Casimir inequalities for a spin-(3/2, ½, ½, ½) Heisenberg strip with four sites, one triangle, one square and one pendant spin per cell

Each cell n ∈ ℤ has spins aₙ, bₙ, cₙ and dₙ of lengths 3/2, ½, ½ and ½ (ħ = 1), and

H = Σₙ [aₙ·bₙ + bₙ·aₙ₊₁ + aₙ·cₙ + cₙ·aₙ₊₁ + bₙ·bₙ₊₁ + cₙ·dₙ].

Bound the ground-state energy per cell, e, in exact rationals by adding angular momenta.

Bounds and percentage ranges are rounded outwards (lower ends down, upper ends up), but a fraction's decimal after ≈ is rounded to the nearest. The gap and percentages come from the printed bounds.

Averaged over n, let x = ⟨aₙ·bₙ + bₙ·aₙ₊₁⟩/2, y = ⟨aₙ·cₙ + cₙ·aₙ₊₁⟩/2, z = ⟨bₙ·bₙ₊₁⟩ and u = ⟨cₙ·dₙ⟩, so that e = 2x + 2y + z + u. A block here is two groups of spins, with one coupling inside each and one between them. The pairs in a group of total length A add up to [A(A + 1) − Σs(s + 1)]/2, and groups of lengths A ≥ B have a scalar product in [−B(A + 1), AB]. A block's lowest level, averaged over its images under the lattice's symmetries, is a linear inequality on the means, and a linear program combines these.

Single bonds give x ≥ −5/4, y ≥ −5/4, z ≥ −3/4 and u ≥ −3/4, so e ≥ −5/2 − 5/2 − 3/4 − 3/4 = −13/2 = −6.5.

Blocks of three spins:
- b₁·(a₁ + a₂) ≥ −½×(3 + 1), so x ≥ −1 (the last optimum had −5/4).
- With b₁ + b₂ of length 0 or 1, 2 a₂·(b₁ + b₂) + 5 b₁·b₂ is at least 0 − 15/4 = −15/4 or −5 + 5/4 = −15/4, so 4x + 5z ≥ −15/4 (was −35/4).
- c₁·(a₁ + a₂) ≥ −½×(3 + 1), so y ≥ −1 (was −5/4).
- c₁·(d₁ + a₂) ≥ −½×(2 + 1), so y + u ≥ −3/2 (was −2).
Then e = (6/5)x + (1/5)(4x + 5z) + y + (y + u) ≥ −6/5 − 3/4 − 1 − 3/2 = −89/20 = −4.45. An optimal point is x = −1, y = −1, z = 1/20, u = −1/2.

Blocks of four spins:
- c₁·(a₁ + d₁ + a₂) ≥ −½×(7/2 + 1), so 2y + u ≥ −9/4 (was −5/2).
Then e = (6/5)x + (1/5)(4x + 5z) + (2y + u) ≥ −6/5 − 3/4 − 9/4 = −21/5 = −4.2. An optimal point is x = −1, y = −3/4, z = 1/20, u = −3/4. Such blocks of five or six gain nothing in x, y, z and u alone.

Bring in the uncoupled p = ⟨aₙ·aₙ₊₁⟩ and q = ⟨aₙ·bₙ₊₁ + bₙ·aₙ₊₂⟩/2, which must cancel in the end:
- With a₁ + a₂ + b₂ of length ½, 3/2, 5/2 or 7/2, 7 b₁·(a₁ + a₂ + b₂) + a₁·a₂ + a₁·b₂ + a₂·b₂ is at least −21/4 − 15/4 = −9, −35/4 − 9/4 = −11, −49/4 + 1/4 = −12 or −63/4 + 15/4 = −12, so 15x + 7z + p + q ≥ −12.
- With a₂ + b₂ of length 1 or 2, −4 a₁·(a₂ + b₂) + 3 a₂·b₂ is at least −6 − 15/4 = −39/4 or −12 + 9/4 = −39/4, so 3x − 4p − 4q ≥ −39/4.
Then e = (1/29)(4x + 5z) + (24/203)(15x + 7z + p + q) + (6/203)(3x − 4p − 4q) + (2y + u) ≥ −15/116 − 288/203 − 117/406 − 9/4 = −237/58 ≈ −4.0862. An optimal point is x = −105/116, y = −3/4, z = −3/116, u = −3/4, p = 225/116, q = −21/116.

Bring in the uncoupled r = ⟨aₙ·dₙ + dₙ·aₙ₊₁⟩/2, which must cancel in the end:
- With b₁ + b₂ of length 0 or 1, 2 (b₁ + b₂)·(a₁ + a₂ + a₃) + 11 b₁·b₂ is at least 0 − 33/4 = −33/4 or −11 + 11/4 = −33/4, so 8x + 11z + 4q ≥ −33/4.
- With a₁ + d₁ + a₂ of length ½, 3/2, 5/2 or 7/2, 7 c₁·(a₁ + d₁ + a₂) + a₁·d₁ + a₁·a₂ + d₁·a₂ is at least −21/4 − 15/4 = −9, −35/4 − 9/4 = −11, −49/4 + 1/4 = −12 or −63/4 + 15/4 = −12, so 14y + 7u + p + 2r ≥ −12.
- With a₁ + a₂ of length 0, 1, 2 or 3, −6 d₁·(a₁ + a₂) + a₁·a₂ is at least 0 − 15/4 = −15/4, −3 − 11/4 = −23/4, −6 − 3/4 = −27/4 or −9 + 9/4 = −27/4, so p − 12r ≥ −27/4.
Then e = (4/35)(15x + 7z + p + q) + (1/55)(8x + 11z + 4q) + (18/385)(3x − 4p − 4q) + (31/55)(2y + u) + (24/385)(14y + 7u + p + 2r) + (4/385)(p − 12r) ≥ −48/35 − 3/20 − 351/770 − 279/220 − 288/385 − 27/385 = −447/110 ≈ −4.0636. An optimal point is x = −219/220, y = −3/4, z = 39/220, u = −3/4, p = 9/4, q = −123/220, r = 3/4.

All two-group blocks of up to six among nine consecutive spins (ordered a₁, b₁, c₁, d₁, a₂, …), with 23 unknowns, give e ≥ −4.0523 from 16 inequalities, a separate certificate that is not printed. The uncoupled p, q and r were picked with hindsight, by trying subsets of the means in this program's certificate.

From above, take products of blocks in which two groups at full length are coupled to their least total spin. The projection theorem gives the moments, and a bond between blocks has their product. Periods of 1 and 2 cells were searched.
- Single spins, repeated every cell: point a₁, d₁ up and b₁, c₁ down. Then x = −3/4, y = −3/4, z = 1/4 and u = −1/4, so e ≤ −3.
- Pairs: nothing lower was found.
- Up to five spins, repeated every two cells: couple a₂ + d₂ + a₃ (spin 7/2) with b₂ + c₂ (spin 1) to total spin 5/2, pointing up, so that, for example, ⟨b₂·d₂⟩ = −9/28, ⟨a₂·b₂⟩ = −27/28, ⟨dᶻ₂⟩ = 45/98, ⟨aᶻ₂⟩ = 135/98 and ⟨bᶻ₂⟩ = −5/14; point d₁ up and b₁, c₁ down. Then x = (−2×135/196 − 2×27/28)/4 = −81/98, y = (−2×135/196 − 2×27/28)/4 = −81/98, z = 5/28 and u = (−1/4 − 9/28)/2 = −2/7, so e ≤ −669/196 ≈ −3.4133.

Numerically, locally translation-invariant density matrices on 9 spins certify e ≥ −3.955 (1 s for the best cluster tried), and a matrix-product state of bond dimension 32 certifies e ≤ −3.916 (0.7 s). The gap between the rational bounds −4.0523 (from all two-group blocks) and −669/196 is 0.639, about 16% of |e| ≈ 3.916. By the numerical bounds, the rational lower bound's own error is 15 to 22% of that gap.

The matrix-product state has x = −0.9678, y = −0.9155, z = 0.1832, u = −0.3331, p = 1.9261, q = −0.4735 and r = 0.6656 (uncertified). Its excess over −447/110, which includes its own error, is the sum of each inequality's slack times its multiplier:

inequality | slack | multiplier | product
15x + 7z + p + q ≥ −12 | 0.2180 | 4/35 | 0.0249
8x + 11z + 4q ≥ −33/4 | 0.6288 | 1/55 | 0.0114
3x − 4p − 4q ≥ −39/4 | 1.0362 | 18/385 | 0.0484
2y + u ≥ −9/4 | 0.0859 | 31/55 | 0.0484
14y + 7u + p + 2r ≥ −12 | 0.1086 | 24/385 | 0.0068
p − 12r ≥ −27/4 | 0.6889 | 4/385 | 0.0072

These products, from the rounded means, add up to 0.1471.

With coupling J on the u bonds, e = 2x + 2y + z + Ju. Leaving out the uncoupled pairs, the inequalities above give:

J | optimal x, y, z, u | e ≥
0 to 1 | −1, −1, 1/20, −1/4 | −79/20 − (1/4)J
1 to 4 | −1, −3/4, 1/20, −3/4 | −69/20 − (3/4)J